A sum of squares for a Heisenberg magnet on a graph of seven sites and 13 bonds

Site i has spin sᵢ and spin vector Sᵢ (ħ = 1). Enclose the lowest eigenvalue E₀ of
  (a) H = S₁·S₂ + S₁·S₃ + S₁·S₄ + S₁·S₅ + S₂·S₃ + S₂·S₅ + S₂·S₆ + S₃·S₄ + S₃·S₆ + S₄·S₅ + S₄·S₆ + S₅·S₆ + S₆·S₇, with all spins 1/2
  (b) H = 2S₁·S₂ + 2S₁·S₃ + 2S₁·S₄ + 2S₁·S₅ + S₂·S₃ + S₂·S₅ + S₂·S₆ + S₃·S₄ + S₃·S₆ + S₄·S₅ + S₄·S₆ + S₅·S₆ + 2S₆·S₇, with all spins 1/2

Bounds are rounded outwards (lower ones down, upper ones up). Percentages come from the rounded numbers as printed.

(a) The aim is to write the energy as a constant plus squares A†A, whose means cannot be negative. Write [i j] for 4Sᵢ·Sⱼ. For spins ½, [i j]² = 3 − 2[i j] and [i j][j k] + [j k][i j] = 2[i k]. H is unchanged by the site permutations (2 3 4 5) and (2 4). Average the ground state over the group that these generate, and write ≃ between operators that then have equal means. Let K = 4H ≃ 4[1 2] + 4[2 3] + 4[2 6] + [6 7], and take
  A₁ = 4 + [2 6] + [3 6] + [4 6] + [5 6] + [6 7]
    A₁² = 31 + 6[2 6] + 6[3 6] + 6[4 6] + 6[5 6] + 6[6 7] + 2[2 3] + 2[2 4] + 2[2 5] + 2[2 7] + 2[3 4] + 2[3 5] + 2[3 7] + 2[4 5] + 2[4 7] + 2[5 7] ≃ 31 + 24[2 6] + 6[6 7] + 8[2 3] + 4[2 4] + 8[2 7]
  A₂ = 3 + [1 4] + [1 5] + [4 5]
    A₂² = 18 + 6[1 4] + 6[1 5] + 6[4 5] ≃ 18 + 12[1 2] + 6[2 3]
  A₃ = 1 − [2 7] − [3 7] − [4 7] − [5 7]
    A₃² = 13 − 4[2 7] − 4[3 7] − 4[4 7] − 4[5 7] + 2[2 3] + 2[2 4] + 2[2 5] + 2[3 4] + 2[3 5] + 2[4 5] ≃ 13 − 16[2 7] + 8[2 3] + 4[2 4]
Let W = 2A₁² + 4A₂² + A₃², and compare it with the energy term by term:
operator | coefficient in W | in 12K
[1 2] | 4·12 = 48 | 48
[2 3] | 2·8 + 4·6 + 8 = 48 | 48
[2 6] | 2·24 = 48 | 48
[6 7] | 2·6 = 12 | 12
[2 4] | 2·4 + 4 = 12 | 0
[2 7] | 2·8 − 16 = 0 | 0
1 | 2·31 + 4·18 + 13 = 147 | 0
So 12K ≃ W − 147 − 12[2 4]. As ⟨W⟩ ≥ 0 and each bracket is −3 or 1, 4E₀ ≥ (−147 − 12)/12 = −53/4 = −13.25.

For an upper bound, take 3a − 3b − 2c + 2d, where a = (1,2)(3,4)(5,6), b = (1,3)(2,5)(4,6), c = (1,2)(3,4)(6,7), d = (1,3)(2,5)(6,7) are products of singlets (↑↓ − ↓↑)/√2, with the free spin up. Between two of them, Sᵢ·Sⱼ is −3/4 or 3/4 times the overlap if their bonds link i to j in an odd or even number of steps, and otherwise 0. So
  ⟨a|H|a⟩ = (3/4)(−1 − 1 − 1) = −9/4
  ⟨a|b⟩ = 1/4, ⟨a|H|b⟩ = (3/16)(−1 − 1 + 1 + 1 + 1 − 1 + 1 − 1 + 1 + 1 − 1 − 1) = 0
  ⟨a|c⟩ = −1/2, ⟨a|H|c⟩ = (−3/8)(−1 − 1 − 1 − 1) = 3/2
  ⟨a|d⟩ = −1/8, ⟨a|H|d⟩ = (−3/32)(−1 − 1 + 1 + 1 + 1 − 1 + 1 − 1 + 1 + 1 − 1 − 1 − 1) = 3/32
  ⟨b|H|b⟩ = (3/4)(−1 − 1 − 1) = −9/4
  ⟨b|c⟩ = −1/8, ⟨b|H|c⟩ = (−3/32)(−1 − 1 + 1 + 1 + 1 − 1 + 1 − 1 + 1 + 1 − 1 − 1 − 1) = 3/32
  ⟨b|d⟩ = −1/2, ⟨b|H|d⟩ = (−3/8)(−1 − 1 − 1 − 1) = 3/2
  ⟨c|H|c⟩ = (3/4)(−1 − 1 − 1) = −9/4
  ⟨c|d⟩ = 1/4, ⟨c|H|d⟩ = (3/16)(−1 − 1 + 1 + 1 + 1 − 1 − 1 + 1 − 1) = −3/16
  ⟨d|H|d⟩ = (3/4)(−1 − 1 − 1) = −9/4
and ⟨H⟩ = [9·(−9/4) − 12·(3/2) + 12·(3/32) + 9·(−9/4) + 12·(3/32) − 12·(3/2) + 4·(−9/4) − 8·(−3/16) + 4·(−9/4)]/[9 − 18·(1/4) − 12·(−1/2) + 12·(−1/8) + 9 + 12·(−1/8) − 12·(−1/2) + 4 − 8·(1/4) + 4] = −121/38 ≤ −3.1842.

Hence −3.3125 ≤ E₀ ≤ −3.1842, a gap of 4.0% of the trial energy's depth below the spectrum's mean (at 0). Numerically (uncertified) E₀ ≈ −3.2016, so the lower bound has 86% of the slack.

(b) Average as before. Let K = 4H ≃ 8[1 2] + 4[2 3] + 4[2 6] + 2[6 7], and take
  A₁ = 10 + 2[1 2] + 4[1 3] + 3[1 4] + [1 5] + 2[3 4] − [4 5]
    A₁² = 205 + 32[1 2] + 60[1 3] + 56[1 4] + 12[1 5] + 56[3 4] − 16[4 5] + 16[2 3] + 12[2 4] + 4[2 5] + 8[1 2][3 4] − 4[1 2][4 5] + 4[3 5] − 8[1 3][4 5] + 4[1 5][3 4] ≃ 205 + 160[1 2] + 60[2 3] + 16[2 4]
  A₂ = [2 4] − [4 6] − 2[4 7]
    A₂² = 18 − 2[2 4] − 2[2 6] − 4[2 7] − 2[4 6] + 4[6 7] − 8[4 7] ≃ 18 − 2[2 4] − 4[2 6] − 12[2 7] + 4[6 7]
  A₃ = 9 + 2[2 6] + [3 6] + [4 6] + 2[5 6] + 2[6 7]
    A₃² = 123 + 28[2 6] + 16[3 6] + 16[4 6] + 28[5 6] + 28[6 7] + 4[2 3] + 4[2 4] + 8[2 5] + 8[2 7] + 2[3 4] + 4[3 5] + 4[3 7] + 4[4 5] + 4[4 7] + 8[5 7] ≃ 123 + 88[2 6] + 28[6 7] + 18[2 3] + 8[2 4] + 24[2 7]
Let W = A₁² + 2A₂² + A₃²:
operator | in W | in 20K
[1 2] | 160 | 160
[2 3] | 60 + 18 = 78 | 80
[2 6] | 2·(−4) + 88 = 80 | 80
[6 7] | 2·4 + 28 = 36 | 40
[2 4] | 16 + 2·(−2) + 8 = 20 | 0
[2 7] | 2·(−12) + 24 = 0 | 0
1 | 205 + 2·18 + 123 = 364 | 0
So 20K ≃ W − 364 + 2[2 3] + 4[6 7] − 20[2 4]. Thus 4E₀ ≥ (−364 − 6 − 12 − 20)/20 = −201/10 = −20.1.

For an upper bound, take 2a − 2b − c + d, where a = (1,2)(3,4)(6,7), b = (1,3)(2,5)(6,7), c = (1,2)(3,4)(5,6), d = (1,3)(2,5)(4,6). So
  ⟨a|H|a⟩ = (3/4)(−2 − 1 − 2) = −15/4
  ⟨a|b⟩ = 1/4, ⟨a|H|b⟩ = (3/16)(−2 − 2 + 2 + 2 + 1 − 1 − 1 + 1 − 2) = −3/8
  ⟨a|c⟩ = −1/2, ⟨a|H|c⟩ = (−3/8)(−2 − 1 − 1 − 2) = 9/4
  ⟨a|d⟩ = −1/8, ⟨a|H|d⟩ = (−3/32)(−2 − 2 + 2 + 2 + 1 − 1 + 1 − 1 + 1 + 1 − 1 − 1 − 2) = 3/16
  ⟨b|H|b⟩ = (3/4)(−2 − 1 − 2) = −15/4
  ⟨b|c⟩ = −1/8, ⟨b|H|c⟩ = (−3/32)(−2 − 2 + 2 + 2 + 1 − 1 + 1 − 1 + 1 + 1 − 1 − 1 − 2) = 3/16
  ⟨b|d⟩ = −1/2, ⟨b|H|d⟩ = (−3/8)(−2 − 1 − 1 − 2) = 9/4
  ⟨c|H|c⟩ = (3/4)(−2 − 1 − 1) = −3
  ⟨c|d⟩ = 1/4, ⟨c|H|d⟩ = (3/16)(−2 − 2 + 2 + 2 + 1 − 1 + 1 − 1 + 1 + 1 − 1 − 1) = 0
  ⟨d|H|d⟩ = (3/4)(−2 − 1 − 1) = −3
and ⟨H⟩ = [4·(−15/4) − 8·(−3/8) − 4·(9/4) + 4·(3/16) + 4·(−15/4) + 4·(3/16) − 4·(9/4) − 3 − 3]/[4 − 8·(1/4) − 4·(−1/2) + 4·(−1/8) + 4 + 4·(−1/8) − 4·(−1/2) + 1 − 2·(1/4) + 1] = −33/7 ≤ −4.7142.

Hence −5.025 ≤ E₀ ≤ −4.7142, a gap of 6.6% of the trial energy's depth below the spectrum's mean (at 0). Numerically E₀ ≈ −4.7361, so the lower bound has 93% of the slack.